Blume–Emery–Griffiths model on the half-garnet lattice, with J₁, J₂, K₁ and D

The infinite half-garnet lattice has sites (3,0,−2), (2,1,0), (−2,3,0), (0,2,1), (1,0,2), (0,−2,3), repeated with periods (4,4,4), (4,−4,4) and (−4,4,4), with metric R² = x² + y² + z². Each site has a spin S = 0 or ±1, and H = Σ J SᵢSⱼ + Σ K Sᵢ²Sⱼ² + Σ D Sᵢ², counting each pair once, with couplings labelled by symmetry class.

class | R² | example | pairs per site
1 | 6 | (2,1,0) to (0,2,1) | 2
2 | 20 | (2,1,0) to (−2,3,0) | 2

Bound the ground-state energy per site, E₀, for (J₁, J₂, K₁, D) = (4, 1, 2, 1), (4, −1, −1, 3) and (−4, 3, −2, 2).

With spatial averages Q = ⟨S²⟩, C = ⟨SᵢSⱼ⟩ and X = ⟨Sᵢ²Sⱼ²⟩, the energy per site is E = 2J₁C₁ + 2J₂C₂ + 2K₁X₁ + DQ. An inequality that holds in every state of a small cluster can be averaged over all the cluster's symmetry images. That makes it a linear constraint on these moments in any configuration, periodic or not. Below, a, b, c, … are the values on a cluster's sites, in order, and brackets give the classes of their pairs. Each step adds a constraint that the last optimum violates, and minimizes E again. The steps were picked from a wider search, with the final certificate known.

For (4, 1, 2, 1), E = Q + 8C₁ + 2C₂ + 4X₁. Term by term, E ≥ −10 at the moments (Q, C₁, C₂, X₁) = (0, −1, −1, 0).
On the pair a (2,1,0), b (0,2,1) [in class 1], ab + a²b² ≥ 0 in all 3² states, so L₁ = C₁ + X₁ ≥ 0. It was −1 at the last optimum; now linear programming gives E ≥ −6 at (0, −1, −1, 1).
On (2,1,0), (−2,3,0) [in class 2], a² + b² + 2ab ≥ 0 in all 3² states, so L₂ = Q + C₂ ≥ 0. It was −1; now E ≥ −5 at (1, −1, −1, 1).
On the triangle a (2,1,0), b (−2,3,0), c (0,2,1) [ac, bc in class 1; ab in 2], a² + b² + 2c² + 2ab + 2ac + 2bc − a²c² − b²c² ≥ 0 in all 3³ states, so L₃ = 2Q + 2C₁ + C₂ − X₁ ≥ 0. It was −2; now E ≥ −7/3 at (1, −1/3, −1, 1/3).
On the sites of L₁, −a² − b² + a²b² ≥ −1 in all 3² states, so L₄ = 1 − 2Q + X₁ ≥ 0. It was −2/3; now E ≥ −7/5 at (3/5, −1/5, −3/5, 1/5).
On the sites of L₃, a² + b² + 2ab + ac + bc ≥ 0 in all 3³ states, so L₅ = Q + C₁ + C₂ ≥ 0. It was −1/5; now E ≥ −4/3 at (2/3, −1/3, −1/3, 1/3).
The certificate is E + 4/3 = (13/3)L₁ + (5/3)L₃ + (4/3)L₄ + (1/3)L₅, in which no term is negative. From above, a search of periodic cells suggests S = −1 at (0,−2,−5), (3,0,−2), (−3,4,−2), (−6,1,0), (6,3,0), (0,2,1), (2,−1,4), (−2,5,4); S = +1 at (2,−1,−4), (5,4,−2), (2,1,0), (−2,3,0), (0,−2,3), (6,5,4), (3,0,6), (0,2,9); otherwise S = 0, with periods (0,8,0), (8,0,8), (8,0,−8) (24-site cell). Per cell SᵢSⱼ sums to −16 over 48 and −8 over 48 pairs, and the moments are (2/3, −1/3, −1/6, 1/3), so −4/3 ≤ E₀ ≤ −1. The gap, (5/3)·(1/6) + (1/3)·(1/6) = 1/3, comes from L₃ = 1/6 and L₅ = 1/6. The search did not close it.
Relative to the ordering energy (a uniformly random configuration’s energy minus this one’s), 22/9 + 1 = 31/9, the gap went 261%, 145%, 116%, 39%, 12%, 9.7%, and dropping one constraint widens it to 131% (L₁), 58% (L₃), 29% (L₄) or 12% (L₅). The simpler choice of S = −1 where y ≡ 1 mod 4; S = +1 for 3; otherwise S = 0 (6-site cell) has moments (1/3, 0, −1/3, 0), so the certificate's nonzero terms are L₃ = 1/3 and L₄ = 1/3, and it lies (5/3)·(1/3) + (4/3)·(1/3) = 1 above the lower bound.

For (4, −1, −1, 3), E = 3Q + 8C₁ − 2C₂ − 2X₁. With L₁ to L₅, E ≥ −9 at (1, −1, 1, 1).
On (2,1,0), (0,2,1), (1,0,2) [all pairs in class 1], 2a² + 2b² + 2c² + 3ab + 3ac + 3bc − a²b² − a²c² − b²c² ≥ 0 in all 3³ states, so L₆ = 2Q + 3C₁ − X₁ ≥ 0. It was −2; now E ≥ −11/3 at (1, −1/3, 1, 1).
The certificate is E + 11/3 = (2/3)L₄ + (8/3)L₆ + (1 − Q) + 2(1 − C₂). Take S = +1 where y ≡ 1 mod 2; otherwise S = −1 (6-site cell). Per cell SᵢSⱼ sums to −4 over 12 and 12 over 12 pairs, which matches the optimum, so E₀ = −11/3.
Relative to the ordering energy, 10/9 + 11/3 = 43/9, the gap went 112%, 0, and dropping one constraint reopens it to 7.0% (L₄) or 112% (L₆). For general couplings the multipliers are (2J₁ + 6K₁)/3 on L₄, 2J₁/3 on L₆, −4K₁ − D on (1 − Q) and −2J₂ on (1 − C₂). Varying J₂ alone, the proof holds for J₂ ≤ 0. Above 0 the structure is beaten by S = −1 where x + 2y + 2z ≡ 0, 1, 5, 6 mod 8; otherwise S = +1 (12-site cell), with moments (1, −1/3, −1/3, 1).

For (−4, 3, −2, 2), E = 2Q − 8C₁ + 6C₂ − 4X₁. With L₁ to L₆, E ≥ −16 at (1, 1, −1, 1).
On the sites of L₃, the integer N = 2c−a−b has ⟨N⟩ = 0 and ⟨N²⟩ = 6Q − 8C₁ + 2C₂, so N(N−1) ≥ 0 gives L₇ = 3Q − 4C₁ + C₂ ≥ 0. It was −2; now E ≥ −12 at (1, 1/2, −1, 1).
On the sites of L₃, a² + b² + 2c² + 2ab − 2ac − 2bc − a²c² − b²c² ≥ 0 in all 3³ states, so L₈ = 2Q − 2C₁ + C₂ − X₁ ≥ 0. It was −1; now E ≥ −8 at (1, 0, −1, 1).
The certificate is E + 8 = 4L₈ + 6(1 − Q) + 2(1 + C₂). Take S = −1 where x − y − z ≡ 3 mod 4; otherwise S = +1 (6-site cell). Per cell SᵢSⱼ sums to 0 over 12 and −12 over 12 pairs, which matches the optimum, so E₀ = −8.
Relative to the ordering energy, −4/9 + 8 = 68/9, the gap went 106%, 53%, 0, and dropping one constraint reopens it to 53% (L₈). For general couplings the multipliers are 2K₁ − J₁ on L₄, −J₁ on L₈, −4K₁ − D on (1 − Q) and J₁ + 2J₂ on (1 + C₂). Varying K₁ alone, the proof holds for −2 ≤ K₁ ≤ −1/2.

The searches whose results were kept took 0.3 s.